Local energies for Rydberg atoms with blockade on a Möbius ladder of four rungs

The bonds ⟨ij⟩ are 1–2, 1–5, 1–8, 2–3, 2–6, 3–4, 3–7, 4–5, 4–8, 5–6, 6–7, 7–8. Each atom is 0 or 1 (excited, at energy δ), and bonded atoms are never both excited. Each allowed flip has amplitude −g. Enclose the lowest eigenvalue E₀ for
  (a) g = 1; δ = −1
  (b) g = 1; δ = 0
  (c) g = 3; δ = 1

Bounds are rounded outwards (lower ones down, upper ones up). Percentages come from the rounded numbers as printed.

(a) No off-diagonal element is positive, so by Perron–Frobenius some ground state is nonnegative and has every symmetry. Up to the site permutations (1 2 3 4 5 6 7 8) and (1 3)(4 8)(5 7), the amplitudes (with their weights) are ψ₁ on 00000000 (1), ψ₂ on 10000000 (8), ψ₃ on 10100000 (8), ψ₄ on 10010000 (8), ψ₅ on 10100100 (8). The weight w counts the configurations that share an amplitude. H is symmetric for the squared norm Σ wψ², and ⟨H⟩ = Σ wψ(Hψ)/Σ wψ². On the amplitudes, H acts as
  (Hψ)₁ = −8ψ₂
  (Hψ)₂ = −ψ₁ − ψ₂ − 2ψ₃ − 2ψ₄
  (Hψ)₃ = −2ψ₂ − 2ψ₃ − ψ₅
  (Hψ)₄ = −2ψ₂ − 2ψ₄ − 2ψ₅
  (Hψ)₅ = −ψ₃ − 2ψ₄ − 3ψ₅
The row sums are −8, −6, −5, −6, −6, so E₀ ≥ −8 (Gershgorin).

For any positive ψ, the lowest level is a weighted average of the entry-by-entry ratios Hψ/ψ, as the overlap of ψ with that nonnegative ground state shows. So the least ratio is a lower bound (Barta), while ⟨H⟩ is an upper bound. ψ = (6, 4, 3, 4, 4) gives Hψ = (−32, −24, −18, −24, −23), with ratios of about −5.33, −6, −6, −6, −5.75. The least gives E₀ ≥ −6, and ⟨H⟩ = (−192 − 768 − 432 − 768 − 736)/(36 + 128 + 72 + 128 + 128) = −724/123 ≤ −5.8861.

ψ = (56, 41, 31, 41, 39) gives Hψ = (−328, −241, −183, −242, −230), with ratios of about −5.86, −5.88, −5.90, −5.90, −5.90. The least gives E₀ ≥ −183/31 ≥ −5.9033, and ⟨H⟩ = (−18368 − 79048 − 45384 − 79376 − 71760)/(3136 + 13448 + 7688 + 13448 + 12168) ≤ −5.8919.

Hence −5.9033 ≤ E₀ ≤ −5.8919, a gap of 0.39% of the trial energy's depth below the best unsymmetrized configuration (at −3). Numerically (uncertified) E₀ ≈ −5.8920, so the lower bound has over 99% of the slack.

(b) Now
  (Hψ)₁ = −8ψ₂
  (Hψ)₂ = −ψ₁ − 2ψ₃ − 2ψ₄
  (Hψ)₃ = −2ψ₂ − ψ₅
  (Hψ)₄ = −2ψ₂ − 2ψ₅
  (Hψ)₅ = −ψ₃ − 2ψ₄
The row sums are −8, −5, −3, −4, −3, so E₀ ≥ −8.

ψ = (4, 2, 1, 2, 1) gives Hψ = (−16, −10, −5, −6, −5), with ratios −4, −5, −5, −3, −5. The least gives E₀ ≥ −5, and ⟨H⟩ = (−64 − 160 − 40 − 96 − 40)/(16 + 32 + 8 + 32 + 8) = −25/6 ≤ −4.1666.

ψ = (17, 9, 5, 6, 4) gives Hψ = (−72, −39, −22, −26, −17), with ratios of about −4.24, −4.33, −4.4, −4.33, −4.25. The least gives E₀ ≥ −22/5 = −4.4, and ⟨H⟩ = (−1224 − 2808 − 880 − 1248 − 544)/(289 + 648 + 200 + 288 + 128) = −6704/1553 ≤ −4.3168.

ψ = (89, 48, 27, 32, 21) gives Hψ = (−384, −207, −117, −138, −91), with ratios of about −4.31, −4.31, −4.33, −4.31, −4.33. The least gives E₀ ≥ −13/3 ≥ −4.3334, and ⟨H⟩ = (−34176 − 79488 − 25272 − 35328 − 15288)/(7921 + 18432 + 5832 + 8192 + 3528) ≤ −4.3173.

Hence −4.3334 ≤ E₀ ≤ −4.3173, a gap of 0.37% of the trial energy's depth below the best unsymmetrized configuration (at 0). Numerically E₀ ≈ −4.31734, so the lower bound has over 99% of the slack.

(c) Now
  (Hψ)₁ = −24ψ₂
  (Hψ)₂ = −3ψ₁ + ψ₂ − 6ψ₃ − 6ψ₄
  (Hψ)₃ = −6ψ₂ + 2ψ₃ − 3ψ₅
  (Hψ)₄ = −6ψ₂ + 2ψ₄ − 6ψ₅
  (Hψ)₅ = −3ψ₃ − 6ψ₄ + 3ψ₅
The row sums are −24, −14, −7, −10, −6, so E₀ ≥ −24.

ψ = (6, 3, 2, 2, 2) gives Hψ = (−72, −39, −20, −26, −12), with ratios −12, −13, −10, −13, −6. The least gives E₀ ≥ −13, and ⟨H⟩ = (−432 − 936 − 320 − 416 − 192)/(36 + 72 + 32 + 32 + 32) = −574/51 ≤ −11.2549.

ψ = (10, 5, 3, 3, 2) gives Hψ = (−120, −61, −30, −36, −21), with ratios −12, −12.2, −10, −12, −10.5. The least gives E₀ ≥ −61/5 = −12.2, and ⟨H⟩ = (−1200 − 2440 − 720 − 864 − 336)/(100 + 200 + 72 + 72 + 32) = −1390/119 ≤ −11.6806.

ψ = (84, 41, 21, 24, 14) gives Hψ = (−984, −481, −246, −282, −165), with ratios of about −11.71, −11.73, −11.71, −11.75, −11.79. The least gives E₀ ≥ −165/14 ≥ −11.7858, and ⟨H⟩ = (−82656 − 157768 − 41328 − 54144 − 18480)/(7056 + 13448 + 3528 + 4608 + 1568) ≤ −11.7311.

Hence −11.7858 ≤ E₀ ≤ −11.7311, a gap of 0.47% of the trial energy's depth below the best unsymmetrized configuration (at 0). Numerically E₀ ≈ −11.7312, so the lower bound has over 99% of the slack.